Completing the square for H₅⁴⁺ as a piece of the triangular lattice

Nuclei 1–5, each of charge 1, are fixed in the xy plane at (0,1), (1,0), (1,2), (3,0) and (3,2), with x in units of 0.75 and y in units of 0.75√3. An electron in ℝ³, at distances r₁, …, r₅ from them, has H = −½Δ − 1/r₁ − … − 1/r₅ in atomic units. We bound its ground energy E from below by an inequality that holds point by point.

Bounds are rounded outwards (lower ones down, upper ones up), and the proved floor on W also leaves a small margin. Gaps, and the percentages of them closed, come from the printed numbers.

For any real vector field F, ‖∇ψ + Fψ‖² ≥ 0 shows that E is at least the infimum of W = V + ½div F − ½|F|², V being H's potential. With unit vectors uᵢ pointing away from the nuclei, div uᵢ = 2/rᵢ. So F = u₁ + u₂ + u₃ + u₄ + u₅ cancels V exactly, but reaches |F| = 5 far away and proves only E ≥ −12.5.

The point group C₂v makes the sites within {2,3} and {4,5} equivalent. The distances are
site | to 1 | to 2 | to 3 | to 4 | to 5
1 | 0 | 1.5 | 1.5 | 2.60 | 2.60
2 | 1.5 | 0 | 2.60 | 1.5 | 3
4 | 2.60 | 1.5 | 3 | 0 | 2.60

Keep those cusps but let F = Σ fᵢuᵢ weaken with tᵢ = rᵢ/(rᵢ + 2). Then V + ½div F = Σ [(fᵢ − Zᵢ)/rᵢ + ½uᵢ·∇fᵢ], Zᵢ being the charges. Tuning the coefficients, and then searching among round ones nearby, gives
f₁ = 1 − t₁ − 2t₁² + t₁(t₂+t₃),
f₂ = 1 − 1.5t₂ − 2.5t₂² + t₂t₁ − 0.5t₂t₃ + 2.5t₂t₄,
f₄ = 1 − 2.5t₄ − 2t₄² + 0.5t₄t₁ + t₄t₂ + 1.5t₄t₃ + 1.5t₄t₅,
and the others by symmetry. Far away every t is 1, so Σ fᵢ = 0 + 2×0 + 2×1 = 2 and W = −2. At some nearer points, in floating point, with W from the two rounded columns before it:
point | all tᵢ | all fᵢ | V + ½div F | ½F² | W
centroid | 0.38 0.41 0.41 0.46 0.46 | 0.65 0.51 0.51 0.31 0.31 | −2.719 | 0.177 | −2.896
midway 1–2 | 0.27 0.27 0.50 0.50 0.57 | 0.79 0.75 0.42 0.26 −0.07 | −2.337 | 0.081 | −2.418
midway 2–4 | 0.50 0.27 0.57 0.27 0.57 | 0.43 0.65 0.35 0.78 −0.15 | −2.498 | 0.162 | −2.660
midway 2–3 | 0.27 0.39 0.39 0.50 0.50 | 0.79 0.54 0.54 0.19 0.19 | −2.645 | 0.129 | −2.774
midway 4–5 | 0.53 0.50 0.50 0.39 0.39 | 0.44 0.26 0.26 0.53 0.53 | −2.424 | 0.348 | −2.772
At a nucleus W stays finite, but can depend on the direction of approach: −2.69 ± 0.24 at 1, −2.71 ± 0.34 at 2 and −2.74 ± 0.20 at 4. The lowest value that a search finds is −3.050, at nucleus 2. Points prove nothing between them, so interval arithmetic covers space, up to symmetry, with about 20000 boxes, and proves W ≥ −3.06 in all of them and beyond. Hence E ≥ −3.06.

W is concave in the coefficients, so tuning them is a convex problem. The proved floors below come from unrounded coefficients, tuned with a penalty on their size and a margin far away to spare boxes; the last column is the optimum without those, on sample points and uncertified. If ten million boxes give no proof, the penalty is raised, and the table counts only the last try. Gaps are measured from the top of −2.8100 ≤ E ≤ −2.8069, which 14 Sturmian shells give in 2.1 s.
terms in fᵢ | coefficients | E ≥ | gap/(−E) | boxes | time | optimum
tᵢ | 3 | −4.23 | 51% | 2000 | 0.7 s | −4.19
up to tᵢ² | 6 | −4.22 | 50% | 3000 | 0.5 s | −4.17
up to tᵢ⁴ | 12 | −3.21 | 14% | 60000 | 1.0 s | −3.19
up to tᵢ², tᵢtⱼ | 16 | −2.95 | 5.1% | 300000 | 2.7 s | −2.93
up to tᵢ³, tᵢtⱼ | 19 | −2.87 | 2.2% | 1000000 | 10 s | −2.868
up to tᵢ⁴, tᵢtⱼ, tᵢ²tⱼ, tᵢtⱼ² | 42 | −2.833 | 0.93% | 2000000 | 15 s | −2.820

From the optimum −4.17, two more powers of tᵢ close 72% of the gap, and the products tᵢtⱼ instead close 91%. Leaving out one product and its symmetric partners lowers the optimum −2.93 to −2.97 for t₁t₂ (1.5 apart), but widens the fourth row's optimal gap by under a fifth for t₁t₄ (2.60 apart), t₂t₃ (2.60 apart), t₂t₄ (1.5 apart), t₂t₅ (3 apart) or t₄t₅ (2.60 apart).